The lowest level of charges 5 and 4 in a plane at R = 0.074, by local energies

In atomic units and in the 2D continuum, one electron has h = −∇²/2 − 5/r₁ − 4/r₂, with the two centres fixed 0.074 apart. Bound its lowest energy E.

Final and intermediate bounds are rounded outwards (lower ones down, upper ones up), with their coefficients and those of P rounded in the safe direction. Gaps come from the printed bounds.

1. The united atom. Giving the centres 5/9 and 4/9 of the kinetic energy makes h an average of two atoms of charge 9, whose lowest level here has n = 1/2: E ≥ −9²/(1/2) = −162.

2. Separation. Put ξ = (r₁ + r₂)/0.074, η = (r₂ − r₁)/0.074, x = (1 − η)/2 and ψ = (ξ + c)^σ·e^(βη − pξ)P(x), with σ = 0.666/(2p) − 1/2. Then hψ/ψ + 2p²/0.074² = (GP/P − f)/(2r₁r₂), where y = 1/(ξ + c),
f = σ[2pc + σ − 2(p(c² − 1) + c(σ − 1/2))y + (σ − 1)(c² − 1)y²] and GP = x(1 − x)(4(p² − β²)P + 4βP′ − P″) + (1 − 2x)((β − 0.074)P − (1/2)P′).
By Barta's inequality, P > 0 and GP ≥ P·max f prove that h is at least −2p²/R², with R the distance between the centres. P comes from the power series, and a polynomial is nonnegative on [0, 1] if its coefficients' running sums are.
At p = 0.569, σ = 0.666/1.138 − 1/2 ≈ 0.085237, and c = 1.2 gives f ≤ 0.1237 + 0.0422y − 0.0343y² ≤ 0.1358 for 0 < y ≤ 1/2.2.
With β = 0.1, P = 1 − 0.22x + 0.306x² has GP − 0.1358P = 0.0002 + 0.0012x + 0.00348752x² + 0.399441144x³ − 0.384043464x⁴, with running sums 0.0002, 0.0014, 0.00488752, 0.404328664, 0.0202852.
So E ≥ −2·0.569²/0.074² ≥ −118.248.
At p = 0.5595, σ = 0.666/1.119 − 1/2 ≈ 0.095174, and c = 1.25 gives f ≤ 0.14219 + 0.03642y − 0.04844y² ≤ 0.14904 for 0 < y ≤ 1/2.25.
With β = 0.1, P = 1 − 0.2461x + 0.2819x² − 0.0108x³ + 0.0208x⁴ has GP − 0.14904P = 0.00001 + 0.000201144x + 0.0001984019x² − 0.00018896x³ + 0.0222428433x⁴ + 0.0039426876x⁵ − 0.0252129488x⁶, with running sums 0.00001, 0.000211144, 0.0004095459, 0.0002205859, 0.0224634292, 0.0264061168, 0.001193168.
So E ≥ −2·0.5595²/0.074² ≥ −114.332.
At p = 0.5591, σ = 0.666/1.1182 − 1/2 ≈ 0.095600, and c = 1.25 gives f ≤ 0.14277 + 0.03653y − 0.04863y² ≤ 0.14964 for 0 < y ≤ 1/2.25.
With β = 0.1, P = 1 − 0.24728x + 0.28091x² − 0.01124x³ + 0.02048x⁴ + 0.00081x⁵ has GP − 0.14964P = 0.0000229392x + 0.0000350073728x² − 0.0000076211444x³ + 0.000153375034x⁴ + 0.0263298673328x⁵ − 0.0254701222908x⁶ − 0.0009804007044x⁷, with running sums 0, 0.0000229392, 0.0000579465728, 0.0000503254284, 0.0002037004624, 0.0265335677952, 0.0010634455044, 0.0000830448.
So E ≥ −2·0.5591²/0.074² ≥ −114.169.

3. The reverse inequality. If GP ≤ fP everywhere, ψ is a trial state with energy at most −2p²/0.074². With c = 1.25, p = 0.5552 gives f ≥ 0.148456 + 0.037512y − 0.050528y² ≥ 0.14845.
With β = 0, P = 1 − 0.4449x + 0.34502x² − 0.07254x³ + 0.02774x⁴ − 0.00391x⁵ + 0.00094x⁶ has GP − 0.14845P = −0.000003835x − 0.000009491384x² − 0.0000585096528x³ + 0.0000617809104x⁴ − 0.0001506478152x⁵ − 0.005971858264x⁶ + 0.006119112576x⁷ − 0.0011590088704x⁸, with running sums 0, −0.000003835, −0.000013326384, −0.0000718360368, −0.0000100551264, −0.0001607029416, −0.0061325612056, −0.0000134486296, −0.0011724575.
So E ≤ −2·0.5552²/0.074² ≤ −112.581.

Result: −114.169 ≤ E ≤ −112.581. Relative to the trial state's total binding, 112.581, the gaps are 43.9% (united atom), 5.0% (P of degree 2), 1.6% (P of degree 4) and 1.4% (P of degree 5). Numerical separation gives −114.018 (uncertified), 0.151 above the lower bound and 1.437 below the upper. At p = 0.5591, the best functions of ξ and η would have max f ≈ 0.149435 and min GP/P ≈ 0.150176 (uncertified), where the proof has 0.14964 for both.
With the centres' own energy 20/0.074, the total lies between 156.101 and 157.690, at least 206.101 above the separated limit −50.

Second case. One electron has h = −∇²/2 − 5/r₁ − 4/r₂, with the two centres fixed 0.15 apart.

1. The united atom. As in the last case.

2. Separation. Put ξ = (r₁ + r₂)/0.15, η = (r₂ − r₁)/0.15, x = (1 − η)/2 and ψ = (ξ + c)^σ·e^(βη − pξ)P(x), with σ = 1.35/(2p) − 1/2. Then hψ/ψ + 2p²/0.15² = (GP/P − f)/(2r₁r₂), where y = 1/(ξ + c),
f = σ[2pc + σ − 2(p(c² − 1) + c(σ − 1/2))y + (σ − 1)(c² − 1)y²] and GP = x(1 − x)(4(p² − β²)P + 4βP′ − P″) + (1 − 2x)((β − 0.15)P − (1/2)P′).
At p = 1.07, σ = 1.35/2.14 − 1/2 ≈ 0.13084, and c = 1 gives f ≤ 0.298 + 0.097y ≤ 0.347 for 0 < y ≤ 1/2.
With β = 0.3, P = 1 − 0.4x + x² has GP − 0.347P = 0.003 + 0.1184x + 0.89556x² + 3.20744x³ − 4.2196x⁴, with running sums 0.003, 0.1214, 1.01696, 4.2244, 0.0048.
So E ≥ −2·1.07²/0.15² = −22898/225 ≥ −101.769.
At p = 1.003, σ = 1.35/2.006 − 1/2 ≈ 0.17298, and c = 1.13 gives f ≤ 0.4221 + 0.0318y − 0.0396y² ≤ 0.4285 for 0 < y ≤ 1/2.13.
With β = 0.3, P = 1 − 0.557x + 0.764x² − 0.026x³ + 0.175x⁴ has GP − 0.4285P = 0.0017605x + 0.002421948x² + 0.007032556x³ + 0.79807406x⁴ − 0.156028764x⁵ − 0.6412063x⁶, with running sums 0, 0.0017605, 0.004182448, 0.011215004, 0.809289064, 0.6532603, 0.012054.
So E ≥ −2·1.003²/0.15² ≥ −89.424.
At p = 0.9912, σ = 1.35/1.9824 − 1/2 ≈ 0.18099, and c = 1.13 gives f ≤ 0.43821 + 0.03114y − 0.04104y² ≤ 0.44412 for 0 < y ≤ 1/2.13.
With β = 0.2, P = 1 − 0.78824x + 0.85391x² − 0.21157x³ + 0.17218x⁴ − 0.0111x⁵ + 0.017x⁶ has GP − 0.44412P = 0.0000089088x + 0.0000405615776x² + 0.000076280784x³ − 0.0000920326848x⁴ − 0.0000163976x⁵ + 0.0414608991872x⁶ + 0.022634464256x⁷ − 0.06408846592x⁸, with running sums 0, 0.0000089088, 0.0000494703776, 0.0001257511616, 0.0000337184768, 0.0000173208768, 0.041478220064, 0.06411268432, 0.0000242184.
So E ≥ −2·0.9912²/0.15² ≥ −87.332.

3. The reverse inequality. If GP ≤ fP everywhere, ψ is a trial state with energy at most −2p²/0.15². With c = 1.13, p = 0.9845 gives f ≥ 0.447472 + 0.030677y − 0.041859y² ≥ 0.44747.
With β = 0.2, P = 1 − 0.79494x + 0.83402x² − 0.21563x³ + 0.16175x⁴ − 0.01427x⁵ + 0.01396x⁶ − 0.00069x⁷ has GP − 0.44747P = −0.0000261982x − 0.00003690674x² − 0.00002875334x³ − 0.00004888615x⁴ + 0.00009363908x⁵ − 0.00033815642x⁶ − 0.00087393667x⁷ − 0.05052047865x⁸ + 0.00256470309x⁹, with running sums 0, −0.0000261982, −0.00006310494, −0.00009185828, −0.00014074443, −0.00004710535, −0.00038526177, −0.00125919844, −0.05177967709, −0.049214974.
So E ≤ −2·0.9845²/0.15² ≤ −86.154.

Result: −87.332 ≤ E ≤ −86.154. Relative to the trial state's total binding, 86.154, the gaps are 88.0% (united atom), 18.1% (P of degree 2), 3.8% (P of degree 4) and 1.4% (P of degree 6). Numerical separation gives −87.216 (uncertified). At p = 0.9912, the best functions of ξ and η would have max f ≈ 0.443916 and min GP/P ≈ 0.445352 (uncertified), where the proof has 0.44412 for both.
With the centres' own energy 20/0.15, the total lies between 46.001 and 47.180, at least 96.001 above the separated limit −50.